Ising model on the hexagonal diamond lattice, with J₁, J₁′, J₂ and J₂′

The infinite hexagonal diamond lattice has sites (1,0,−1), (0,0,0), (0,0,3), (1,0,4), repeated with periods (1,1,0), (−1,2,0) and (0,0,8), with metric R² = 8x² + 8xy + 8y² + z². Each site has a spin σ = ±1, and H = Σ J σᵢσⱼ, counting each pair once, with couplings labelled by symmetry class.

class | R² | example | pairs per site
1 | 9 | (1,0,−1) to (0,0,0), Δz = ±1 | 3/2
1′ | 9 | (0,0,0) to (0,0,3), Δz = ±3 | 1/2
2 | 24 | (0,0,0) to (1,1,0), Δz = 0 | 3
2′ | 24 | (0,0,0) to (1,0,4), Δz = ±4 | 3

Bound the ground-state energy per site, E₀, for (J₁, J₁′, J₂, J₂′) = (−4, −3, 2, 1), (5, 5, 2, 1), (4, −2, 2, 1) and (−8, 5, 3, 1).

With spatial averages C = ⟨σᵢσⱼ⟩, the energy per site is E = (3/2)J₁C₁ + (1/2)J₁′C₁′ + 3J₂C₂ + 3J₂′C₂′. An inequality that holds in every state of a small cluster can be averaged over all the cluster's symmetry images. That makes it a linear constraint on these moments in any configuration, periodic or not. Below, a, b, c, … are the values on a cluster's sites, in order, and brackets give the classes of their pairs. Each step adds a constraint that the last optimum violates, and minimizes E again. The steps were picked from a wider search, with the final certificate known.

For (−4, −3, 2, 1), E = −6C₁ − (3/2)C₁′ + 6C₂ + 3C₂′. Term by term, E ≥ −33/2 at the moments (C₁, C₁′, C₂, C₂′) = (1, 1, −1, −1).
On the triangle a (1,0,−1), b (0,0,0), c (1,1,0) [ab, ac in class 1; bc in 2], ⟨(b+c−a)²⟩ = 3 − 4C₁ + 2C₂ ≥ 1, as the sum is odd, so L₁ = 1 − 2C₁ + C₂ ≥ 0. It was −2 at the last optimum; now linear programming gives E ≥ −21/2 at (0, 1, −1, −1).
On the equilateral triangle a (1,0,−4), b (0,0,0), c (1,1,0) [bc in 2; ab, ac in 2′], (a+b+c)² ≥ 1 gives L₂ = 1 + C₂ + 2C₂′ ≥ 0. It was −2; now E ≥ −15/2 at (0, 1, −1, 0).
On (2,−1,0), (0,0,0), (1,1,0) [all pairs in class 2], (a+b+c)² ≥ 1 gives L₃ = 1 + 3C₂ ≥ 0. It was −2; now E ≥ −13/2 at (1/3, 1, −1/3, −1/3).
On (1,0,−1), (0,0,0), (0,0,3) [ab in 1; bc in 1′; ac in 2′], (a−b+c)² ≥ 1 gives L₄ = 1 − C₁ − C₁′ + C₂′ ≥ 0. It was −2/3; now E ≥ −11/2 at (1/3, 1/3, −1/3, −1/3).
On the centred tetrahedron a (1,0,−4), b (1,0,−1), c (2,−1,0), d (0,0,0), e (1,1,0) [bc, bd, be in 1; ab in 1′; cd, ce, de in 2; ac, ad, ae in 2′], ⟨(a−b+c+d+e)²⟩ = 5 − 6C₁ − 2C₁′ + 6C₂ + 6C₂′ ≥ 1, so L₅ = 2 − 3C₁ − C₁′ + 3C₂ + 3C₂′ ≥ 0. It was −4/3; now E ≥ −9/2 at (1/3, 1, −1/3, 1/3).
The certificate is E + 9/2 = (3/2)L₁ + (1/2)L₃ + L₅ + (1/2)(1 − C₁′), in which no term is negative. From above, a search of periodic cells suggests σ = −1 only where x − y ≡ 0, 1 mod 6 (8-site cell). Per cell 4 of 12, 0 of 4, 16 of 24 and 8 of 24 pairs are antiparallel, which matches the optimum, so E₀ = −9/2.
Relative to the ordering energy (a uniformly random configuration’s energy minus this one’s), 9/2, the gap went 267%, 133%, 67%, 44%, 22%, 0, and dropping one constraint reopens it to 44% (L₁), 22% (L₃) or 22% (L₅). For general couplings the multipliers are (−3J₁ − 6J₂′)/4 on L₁, (J₁ + 4J₂ − 2J₂′)/4 on L₃, J₂′ on L₅ and (−J₁′ − 2J₂′)/2 on (1 − C₁′). Varying J₁′ alone, the proof holds for J₁′ ≤ −2. Above −2 the structure is beaten by σ = −1 only where x + y + z ≡ 0 mod 2 (8-site cell), with moments (1/3, −1, −1/3, −1/3).

For (5, 5, 2, 1), E = (15/2)C₁ + (5/2)C₁′ + 6C₂ + 3C₂′. With L₁ to L₅, E ≥ −13 at (−1, −1, −1/3, −1/3).
On the sites of L₁, (a+b+c)² ≥ 1 gives L₆ = 1 + 2C₁ + C₂ ≥ 0. It was −4/3; now E ≥ −8 at (−1/3, −1, −1/3, −1/3).
On the sites of L₄, (a+b+c)² ≥ 1 gives L₇ = 1 + C₁ + C₁′ + C₂′ ≥ 0. It was −2/3; now E ≥ −19/3 at (−1/3, −1/3, −1/3, −1/3).
On the sites of L₅, ⟨(a+b+c+d+e)²⟩ = 5 + 6C₁ + 2C₁′ + 6C₂ + 6C₂′ ≥ 1, so L₈ = 2 + 3C₁ + C₁′ + 3C₂ + 3C₂′ ≥ 0. It was −4/3; now E ≥ −6 at (−1/3, −1, −1/3, 1/3).
The certificate is E + 6 = (1/4)L₃ + (9/4)L₆ + L₈ + (3/2)(1 + C₁′). Take σ = −1 only where x − y + 3z ≡ 0, 1 mod 6 (8-site cell). Per cell 8 of 12, 4 of 4, 16 of 24 and 8 of 24 pairs are antiparallel, which matches the optimum, so E₀ = −6.
Relative to the ordering energy, 6, the gap went 117%, 33%, 5.6%, 0, and dropping one constraint reopens it to 8.3% (L₃), 50% (L₆) or 5.6% (L₈). As C₂′ = 1/3 − (1/6)L₃ − (1/2)L₆ + (1/3)L₈ − (1/3)(1 + C₁′), any configuration within ε of E₀ has 1/3 − (2/3)ε ≤ C₂′ ≤ 1/3 + (1/3)ε.

For (4, −2, 2, 1), E = 6C₁ − C₁′ + 6C₂ + 3C₂′. With L₁ to L₈, E ≥ −6 at (−1/3, 1, −1/3, −1/3).
The certificate is E + 6 = (3/2)L₂ + (1/2)L₃ + 3L₆ + (1 − C₁′). Take σ = −1 only where x + y ≡ 0 mod 2 (8-site cell). Per cell 8 of 12, 0 of 4, 16 of 24 and 16 of 24 pairs are antiparallel, which matches the optimum, so E₀ = −6.
Relative to the ordering energy, 6, dropping one constraint reopens the gap to 33% (L₆). Dropping just L₂ or L₃ costs nothing. The simpler choice of σ = −1 only where x − y ≡ 1 mod 3 (4-site cell) has moments (−1, 1, 1, −1), so the certificate's nonzero term is L₃ = 4, and it lies (1/2)·4 = 2 above the lower bound.

For (−8, 5, 3, 1), E = −12C₁ + (5/2)C₁′ + 9C₂ + 3C₂′. With L₁ to L₈, E ≥ −21/2 at (1/3, −1, −1/3, −1/3).
The certificate is E + 21/2 = 6L₁ + (3/2)L₂ + (1/2)L₃ + (5/2)(1 + C₁′). Take σ = −1 only where x + y + z ≡ 0 mod 2 (8-site cell). Per cell 4 of 12, 4 of 4, 16 of 24 and 16 of 24 pairs are antiparallel, which matches the optimum, so E₀ = −21/2.
Relative to the ordering energy, 21/2, dropping one constraint reopens the gap to 57% (L₁). Dropping just L₂ or L₃ costs nothing. For general couplings the multipliers are −3J₁/4 on L₁, 3J₂′/2 on L₂, (J₁ + 4J₂ − 2J₂′)/4 on L₃ and J₁′/2 on (1 + C₁′). Varying J₁′ alone, the proof holds for J₁′ ≥ 0.

The searches whose results were kept took 0.6 s.